Eleven strictly correlated electrons in a Gaussian dot

In the continuous plane, eleven electrons have a density ρ ∝ exp(−r²). Pairs at distance d repel with w = 1/d − 1/√(d² + 4). V is the least mean repulsion of any plan, a joint distribution of the 11 positions with density ρ.

Bounds on V are rounded outwards (lower ones down, upper ones up), and percentages come from the printed numbers unless stated otherwise.

A first bound uses only ∫r²ρ = 11·1 = 11. As Σ_{i<j} d² = 11Σ|r_i|² − |Σr_i|², the mean d² of the 55 pairs is at most (1/5)·11 = 2.2, and since w is falling and convex in d², V is at least 55 times w at that d²: V ≥ 14.9.

Upper bounds. The mean number N(r) within r is 1, 2, … at r = 0.309, 0.448, 0.564, 0.672, 0.779, 0.888, 1.01, 1.14, 1.31, 1.55. Cut ρ into 2200 thin annuli of equal weight, deal them into 200 equally likely configurations, optimize each one's angles and rotate it at random. Placing electrons at N(r) = t, 1 + t, 2 + t, … for 0 < t < 1 gives V ≤ 26.779, the zigzag t, 2 − t, 2 + t, 4 − t, 4 + t, … gives 26.649, and annealing the deal gives 26.584 (10 s).

Lower bounds. Suppose w ≥ g = u(r) + u(r′) + Σ_{l≤L} K_l(r, r′) cos lθ at all radii and mutual angles θ, where each kernel K_l is positive semidefinite. Summed over all pairs and self-pairs, its term is a sum of squared multipole moments, which average at least those of ρ (zero for l > 0). So V ≥ 10∫ρu + ½∬ρρK₀ − ½Σ∫ρK_l(r, r). A semidefinite program finds g in 20 radial splines, and interval arithmetic checks it everywhere, lowering it slightly where needed. Gaps to the best plan are relative to its repulsion:
L | unknowns | V ≥ | gap | time | g at r = r′ = 0.83
0 | 210 | 15.037 | 43% | 6 s | 0.218
1 | 420 | 22.405 | 16% | 9 s | 0.415 + 0.291 cos θ
2 | 630 | 25.215 | 5.1% | 9 s | 0.550 + 0.485 cos θ + 0.153 cos 2θ
3 | 840 | 26.217 | 1.4% | 10 s | 0.636 + 0.615 cos θ + 0.248 cos 2θ + 0.077 cos 3θ
4 | 1050 | 26.501 | 0.31% | 10 s | 0.689 + 0.697 cos θ + 0.315 cos 2θ + 0.122 cos 3θ + 0.034 cos 4θ
6 | 1470 | 26.544 | 0.15% | 16 s | 0.714 + 0.736 cos θ + 0.346 cos 2θ + 0.147 cos 3θ + 0.051 cos 4θ + 0.011 cos 5θ
8 | 1890 | 26.545 | 0.15% | 21 s | 0.714 + 0.736 cos θ + 0.346 cos 2θ + 0.147 cos 3θ + 0.051 cos 4θ + 0.011 cos 5θ
Terms of g under 0.0005 in size are left out.

So 26.545 ≤ V ≤ 26.584. What follows is uncertified. In the best plan, multipole fluctuations account for 10% of the unrounded gap (l = 0), 16% (l = 1), 4% (l = 2), 2% (l = 3) and 3% (l = 4). The rest is any other l, w − g on the plan's pairs, and discretization.

The bound's derivative approximates the Kantorovich potential v = δV/δρ; a trap −v would balance the repulsion. The last three columns are averages over the best plan, for an electron at r and for the count within r:
r | N(r) | ρ | v − v(2) | outward force | distance to nearest neighbour | count's variance
0.14 | 0.21 | 3.4 | 7.56 | 1.8 | 0.58 | 0.17
0.24 | 0.62 | 3.3 | 7.32 | 3.0 | 0.59 | 0.24
0.41 | 1.70 | 3.0 | 6.66 | 4.7 | 0.58 | 0.30
0.54 | 2.78 | 2.6 | 6.00 | 5.5 | 0.59 | 0.24
0.66 | 3.88 | 2.3 | 5.31 | 5.9 | 0.61 | 0.52
0.77 | 4.92 | 1.9 | 4.65 | 6.1 | 0.61 | 0.77
0.89 | 6.02 | 1.6 | 3.93 | 5.9 | 0.69 | 0.02
1 | 6.95 | 1.3 | 3.31 | 5.5 | 0.71 | 0.62
1.2 | 8.39 | 0.83 | 2.31 | 4.5 | 0.79 | 0.50
1.4 | 9.45 | 0.49 | 1.51 | 3.6 | 0.90 | 0.32
1.7 | 10.39 | 0.19 | 0.612 | 2.4 | 1.1 | 0.24
2 | 10.80 | 0.064 | 0 | 1.7 | 1.4 | 0.16

How closely the rounded series for g follow w at r = r′ = 0.83 (rounded and not yet lowered, they can slightly exceed it):
θ | w | L = 1 | L = 2 | L = 4 | L = 8
15° | 4.118 | 0.696 | 1.151 | 1.738 | 1.857
30° | 1.839 | 0.667 | 1.047 | 1.433 | 1.489
45° | 1.098 | 0.621 | 0.893 | 1.062 | 1.072
60° | 0.743 | 0.561 | 0.716 | 0.741 | 0.742
75° | 0.543 | 0.490 | 0.543 | 0.527 | 0.537
90° | 0.421 | 0.415 | 0.397 | 0.408 | 0.419
105° | 0.342 | 0.340 | 0.292 | 0.339 | 0.343
120° | 0.290 | 0.270 | 0.231 | 0.288 | 0.289
150° | 0.234 | 0.163 | 0.206 | 0.226 | 0.234
180° | 0.218 | 0.124 | 0.218 | 0.219 | 0.217

Each program's dual is a relaxed pair distribution. In any plan 11 + 2⟨Σ_{i<j} cos lθ⟩ is a mean square, but these distributions need to keep it nonnegative only for l ≤ L:
l | L = 1 | L = 2 | L = 4 | L = 8 | plan
1 | 0.4 | 0.1 | 0.4 | 0.4 | 0.6
2 | −92 | 1.7 | 0.4 | 0.5 | 0.4
3 | 38 | −82 | 2.6 | 1.4 | 1.4
4 | 102 | 49 | 7 | 8 | 8
5 | −30 | 16 | −26 | 1.7 | 2.3
6 | −61 | 76 | 62 | 15 | 13

Some of the plan's configurations, as radii and angles from the outermost, with their repulsion before rounding:
1.5 at 0°, 1.4 at 79°, 1.3 at 284°, 1.2 at 149°, 1.1 at 216°, 0.70 at 36°, 0.66 at 329°, 0.59 at 106°, 0.54 at 258°, 0.50 at 180°, 0.097 at 17°: repulsion 26.6
1.7 at 0°, 1.5 at 84°, 1.3 at 280°, 1.1 at 152°, 1.0 at 215°, 0.76 at 37°, 0.73 at 330°, 0.59 at 102°, 0.52 at 263°, 0.42 at 179°, 0.17 at 13°: repulsion 26.4
1.8 at 0°, 1.5 at 90°, 1.3 at 279°, 1.0 at 155°, 0.96 at 216°, 0.82 at 39°, 0.76 at 332°, 0.59 at 102°, 0.50 at 267°, 0.37 at 180°, 0.22 at 16°: repulsion 26.3
1.7 at 0°, 1.6 at 161°, 1.2 at 260°, 0.93 at 54°, 0.92 at 108°, 0.85 at 309°, 0.84 at 212°, 0.58 at 0°, 0.55 at 160°, 0.33 at 262°, 0.26 at 78°: repulsion 26.8
2.1 at 0°, 1.3 at 169°, 1.1 at 61°, 1.1 at 266°, 0.90 at 115°, 0.88 at 317°, 0.79 at 218°, 0.69 at 8°, 0.43 at 165°, 0.34 at 69°, 0.29 at 281°: repulsion 26.8